¹⁸⁹Pb in the i13/2–p3/2–f5/2–p1/2 shell model with pairing and quadrupole forces

¹⁸⁹Pb is modelled as seven neutrons outside an inert ¹⁸²Pb core, in the finite basis of the orbits 0i13/2, 2p3/2, 1f5/2 and 2p1/2 at ε = 0, 0.7, 1 and 1.6 MeV. They interact only through pairing of time-reversed states, with G = 0.12 MeV (so that a J = 0 pair in one orbit gains (j + ½)G), and the force −0.006 MeV·(r₁r₂/b²)² P₂(cos θ₁₂) between distinct nucleons, for oscillator orbitals of length b. Bound the ground-state energy E, the lowest of 35,515 levels.

Bounds are rounded outwards (lower ones down, upper ones up). Gaps come from the printed numbers.

Some diagonal elements of the interaction V, in MeV:
i13/2–i13/2, J = 0, 2, 4, 6, 8, 10, 12: −0.92, −0.07, −0.04, 0.002, 0.03, 0.04, −0.004
i13/2–p3/2, J = 5…8: −0.04, 0.02, 0.03, −0.02
i13/2–f5/2, J = 4…9: −0.05, −0.01, 0.02, 0.04, 0.02, −0.03
p3/2–p3/2, J = 0, 2: −0.29, 0.03
p3/2–f5/2, J = 1…4: −0.04, −0.002, 0.04, −0.01
f5/2–f5/2, J = 0, 2, 4: −0.42, −0.01, 0.03
Between J = 0 pairs in i13/2, p3/2, f5/2, p1/2, V ≈ [−0.92, −0.45, −0.55, −0.32; −0.45, −0.29, −0.31, −0.24; −0.55, −0.31, −0.42, −0.28; −0.32, −0.24, −0.28, −0.12].

Average over all determinants of (i13/2)⁷. Pair counts times means of the unrounded V are 21·(−0.0028) for i13/2–i13/2. With Σε = 0, this centroid gives E ≤ −0.05.

H is the sum over 21 pairs of V + (ε₁ + ε₂)/6, whose lowest eigenvalues are at least −1.527 (J = 0⁺), −0.069 (J = 2⁺), −0.037 (J = 4⁺) and −0.005 (J = 12⁺). So E ≥ 21·(−1.527) ≥ −32.07. By Sasaki's bound one pair state holds at most (7 − 1)/2 = 3 pairs, so filling the multiplets gives E ≥ 3·(−1.527) + 15·(−0.069) + 3·(−0.037) ≥ −5.73.

Minimizing ⟨H⟩ over two-body density matrices that obey necessary conditions gives a lower bound. Coupled to good angular momentum, the matrix has 67 entries. D, Q and G require ⟨O†O⟩ ≥ 0 for O = aa, a†a† and a†a, and T1 and T2 require ⟨O†O + OO†⟩ ≥ 0 for a†a†a† and a†a†a, in blocks labelled by the rank and parity of O. Where a row's optimum clearly violates a block not yet imposed, one is named.
conditions | blocks, largest size | E ≥ | gap | violated eigenvalue | time
D | 15, 6 | −32.06 | 1439% | G(1⁺): −1.6 | 30 ms
DQ | 30, 6 | −32.06 | 1439% | G(1⁺): −1.6 | 60 ms
DG | 35, 9 | −3.01 | 42% | T2(7/2⁺): −0.27 | 0.1 s
DQG | 50, 9 | −3.01 | 42% | T2(7/2⁺): −0.27 | 0.1 s
+T1 | 80, 16 | −2.95 | 39% | T2(7/2⁺): −0.095 | 0.3 s
+T2 | 115, 50 | −2.83 | 34% | – | 2 s
From above, Hartree–Fock (0.3 s) gives −0.41 and diagonalization in the better parity sector (17,660 states, 0.6 s) gives −2.13. So −2.83 ≤ E ≤ −2.13 MeV, with the lower bound from the +T2 row, whose own certificate isn't printed. Gaps to that upper bound are shares of 2.08 MeV, the trial state's gain below the centroid.

In the trial state, the DQG certificate's squares make up its gap of 0.88 MeV (G 79%, D 21%). Of its 20 G blocks, these matter most. Listed, from unrounded values, are the lowest eigenvalue at the DQ optimum, the MeV lost if the block is dropped, its squares' value in the trial state, and the main transitions in its leading square.
block | eigenvalue | loss | value | transitions
(9⁺) | −1.56 | 0.091 | 0.03 | 100% i13/2→i13/2
(1⁺) | −1.56 | 0.062 | 0.11 | 47% i13/2→i13/2, 41% f5/2→f5/2, 10% p3/2→p3/2
(5⁺) | −1.56 | 0.036 | 0.10 | 100% i13/2→i13/2
(3⁺) | −1.56 | 0.012 | 0.17 | 88% i13/2→i13/2, 7% p1/2→f5/2

The orbits' occupations (uncertified), and the number of pairs in the fullest J = 0 state, with I the total spin:
optimum | i13/2 | p3/2 | f5/2 | p1/2 | pairs | ⟨I²⟩
DQ | 4.37 | 0.96 | 1.28 | 0.40 | 21.00 | −1139.9
DQG | 6.17 | 0.39 | 0.37 | 0.07 | 2.51 | 0.0
+T1 | 6.01 | 0.48 | 0.43 | 0.08 | 2.54 | 0.0
+T2 | 6.07 | 0.44 | 0.41 | 0.07 | 2.52 | 0.1
Hartree–Fock | 7.00 | 0 | 0 | 0 | 0.43 | 46.6
diagonalization | 6.23 | 0.37 | 0.34 | 0.06 | 1.95 | 48.8
The +T2 optimum is still no state, as an odd number of nucleons has ⟨I²⟩ ≥ 3/4.

Neighbouring nuclei, with the same H, have these two lower bounds and upper bound:
nucleus | DQG | +T2 | E ≤
¹⁸⁷Pb | −2.49 | −2.42 | −1.74
¹⁸⁸Pb | −2.78 | −2.66 | −2.65
¹⁸⁹Pb | −3.01 | −2.83 | −2.13
¹⁹⁰Pb | −3.14 | −2.92 | −2.90
¹⁹¹Pb | −3.17 | −2.93 | −2.19
Removing a neutron from ¹⁸⁹Pb changes E by −0.53 to 0.18 MeV. E(¹⁸⁸Pb) + E(¹⁹⁰Pb) − 2E(¹⁸⁹Pb) is between −1.32 and 0.11, which leaves its sign open.